Free energy of the Ising antiferromagnet on the honeycomb lattice

The infinite honeycomb lattice has sites A and B in each cell (x,y). The bonds are A–B, A–B(−1,0), A–B(0,−1) and their translates, where a bare letter means cell 0. Each site has a spin + or −, and δᵢⱼ is 1 for equal spins and 0 otherwise. The Boltzmann weight has a factor (1/2)^δᵢⱼ for each bond. Up to a shift of the energy's zero, that is H = −ΣJσᵢσⱼ with βJ = −0.347. Z sums these weights on a box of N sites with free boundaries. Bound p = lim (ln Z)/N, which is −βf per site.

Bounds are rounded outwards (lower ones down, upper ones up). Gaps and percentages come from the printed numbers, unless stated otherwise.

Give the states +, − independent probabilities (2/3, 1/3) on A; (1/3, 2/3) on B. By Gibbs–Bogoliubov, p is at least any state's entropy plus its mean log weight, here 0.6365 + (2/3) ln(1/2), so p ≥ 0.1744.

Order the sites by y, then x, then letter, and write the weight as a product of one factor W per site, which depends on that site and on a few earlier ones, its shield. Summing over the last site turns its W into a number R(shield), and so on backwards, so each site multiplies Z by between min R and max R. Moving a positive factor from some sites in one W to their translates in another leaves p unchanged, and can make R more even. Each site is numbered 0, and its shield 1, 2, … is the first k of its list, but always includes those before the semicolon, with which it interacts.
A: B(−1,0), B(0,−1); B(1,−1), B(2,−1), B(3,−1), B(−2,0), B(4,−1), B(−3,0), B(5,−1), B(−4,0), B(6,−1)
B: A; B(1,−1), B(−1,0), B(2,−1), B(3,−1), B(−2,0), B(4,−1), B(−3,0), B(5,−1), B(−4,0), B(6,−1)
Shield states are listed up to reversing all spins.

With nothing moved, only the sites that interact with site 0 matter.
A: W = (1/2)^(δ₀₁ + δ₀₂), so R(++) = 1/4 + 1 = 5/4, R(+−) = 2×1/2 = 1.
B: W = (1/2)^δ₀₁, and R = 1/2 + 1 = 3/2 always.
Hence 1 × 3/2 ≤ e^(2p) ≤ 5/4 × 3/2, and 0.202 ≤ p ≤ 0.315.

At k = 2, move factors from 1,2 of A to 0,2 of B.
A: W = (1/2)^(δ₀₁ + δ₀₂) · (4/5)^δ₁₂, and R = 1/5 + 4/5 = 1 always.
B: W = (1/2)^δ₀₁ · (5/4)^δ₀₂, so R(++) = 5/8 + 1 = 13/8, R(+−) = 1/2 + 5/4 = 7/4.
Hence 1 × 13/8 ≤ e^(2p) ≤ 1 × 7/4, and 0.242 ≤ p ≤ 0.280.

At k = 3, move factors from 1,2 of A to 0,2 of B; 2,3 of A to 3,0 of B; 1,2 of B to 0,3 of A and 1,3 of B to 0,1 of A.
A: W = (1/2)^(δ₀₁ + δ₀₂) · (67/84)^δ₁₂ · (44/45)^δ₂₃ · (13/14)^δ₀₃ · (131/132)^δ₀₁, so R(+++) = 0.1797 + 0.7799 = 0.9596, R(++−) = 0.1979 + 0.7406 = 0.9385, R(+−+) = 0.4608 + 0.5000 = 0.9608, R(+−−) = 0.4852 + 0.4540 = 0.9392.
B: W = (1/2)^δ₀₁ · (84/67)^δ₀₂ · (45/44)^δ₀₃ · (14/13)^δ₁₂ · (132/131)^δ₁₃, so R(+++) = 0.696 + 1.085 = 1.781, R(++−) = 0.675 + 1.101 = 1.776, R(+−+) = 0.5153 + 1.2633 ≈ 1.779, R(+−−) = 0.500 + 1.282 = 1.782.
Hence, rounding outwards, 0.9385 × 1.776 ≤ e^(2p) ≤ 0.9608 × 1.783, and 0.255 ≤ p ≤ 0.270.

At k = 4, move factors from 1,2 of A to 0,2 of B; 1,3 of A to 0,4 of B; 2,3 of A to 3,0 of B; 1,2 of B to 0,3 of A and 1,3 of B to 0,1 of A.
A: W = (1/2)^(δ₀₁ + δ₀₂) · (59/74)^δ₁₂ · (43/44)^δ₁₃ · (44/45)^δ₂₃ · (51/55)^δ₀₃ · (103/104)^δ₀₁, so R(++++) = R(+++−) = 0.17492 + 0.76186 = 0.93678, R(++−+) = R(++−−) = 0.19741 + 0.73931 = 0.93672, R(+−++) = R(+−+−) = 0.44874 + 0.48864 = 0.93738, R(+−−+) = R(+−−−) = 0.48419 + 0.45333 = 0.93752.
B: W = (1/2)^δ₀₁ · (74/59)^δ₀₂ · (44/43)^δ₀₄ · (45/44)^δ₀₃ · (55/51)^δ₁₂ · (104/103)^δ₁₃, so R(++++) = 1.8035, R(+++−) = 0.6984 + 1.1142 = 1.8126, R(++−+) = 1.7950, R(++−−) = 1.8049, R(+−++) = 1.7948, R(+−+−) = 1.8122, R(+−−+) = 0.51163 + 1.28274 ≈ 1.7944, R(+−−−) = 1.8126.
Hence, rounding outwards, 0.93671 × 1.7943 ≤ e^(2p) ≤ 0.93753 × 1.8127, and 0.2596 ≤ p ≤ 0.2652.

Next, arbitrary moved factors are optimized for each side separately, the lower one by a local search. The upper bound is then the Markov entropy decomposition, which replaces the entropy per site by that of a site given its shield. Gaps are relative to Δ = p − 0.1733, the gain over uniformly random states, which is 0.0890 at the midpoint of the best bounds.
k | shield states | p ≥ | p ≤ | gap/Δ | time
1 | 3 | 0.221 | 0.315 | 106% | 0.1 s
2 | 4 | 0.245 | 0.280 | 39% | 0.1 s
3 | 8 | 0.256 | 0.269 | 15% | 0.2 s
4 | 16 | 0.2615 | 0.2632 | 1.9% | 0.2 s
5 | 32 | 0.2617 | 0.2631 | 1.6% | 0.2 s
7 | 128 | 0.26225 | 0.26242 | 0.19% | 0.3 s
9 | 512 | 0.262323 | 0.262347 | 0.027% | 1 s
11 | 2,048 | 0.2623334 | 0.2623368 | 0.0038% | 4 s

Adding B(2,−1) for A and B(2,−1) for B at k = 4 divides the gap by 7.6, while adding B(3,−1) for A and B(3,−1) for B at k = 5 removes 18% of it. The Bethe approximation, 0.26162, lies 0.80% of Δ below the best lower bound. At k = 9, the upper bound is 0.315 with nothing moved, no better with one-site factors, 0.262362 with pairs, no better with triples and 0.262347 with four-site factors, as with all factors. Leaving one site that doesn't interact with site 0 out of a k = 9 shield raises the unrounded upper bound by these shares of Δ: for A, B(1,−1) 12%, B(2,−1) 1.5%, B(3,−1) 0.21%, B(−2,0) 0.20%, B(4,−1) 0.019%, B(−3,0) 0.021%, B(5,−1) under 0.001%; for B, B(1,−1) 53%, B(−1,0) 2.9%, B(2,−1) 5.3%, B(3,−1) 0.82%, B(−2,0) 0.78%, B(4,−1) 0.11%, B(−3,0) 0.079%, B(5,−1) 0.0046%.

The local distribution that attains the k = 11 upper bound has, uncertified, ⟨δᵢⱼ⟩ = 0.329, against 0.444 in the product state. With the weight (1/2)^(δᵢⱼ) changed to w^(δᵢⱼ), w = 100/201 gives p ≤ 0.2598769 and w = 201/400 gives p ≤ 0.2648060. As p is convex in ln w, with slope (3/2)⟨δᵢⱼ⟩, chords to p ≥ 0.2623334 prove 0.3283 ≤ ⟨δᵢⱼ⟩ ≤ 0.3306, averaged over bonds. For the entropy s = p − (3/2)⟨δᵢⱼ⟩ ln(1/2) that means 0.6036 ≤ s ≤ 0.6061, out of ln 2 = 0.693.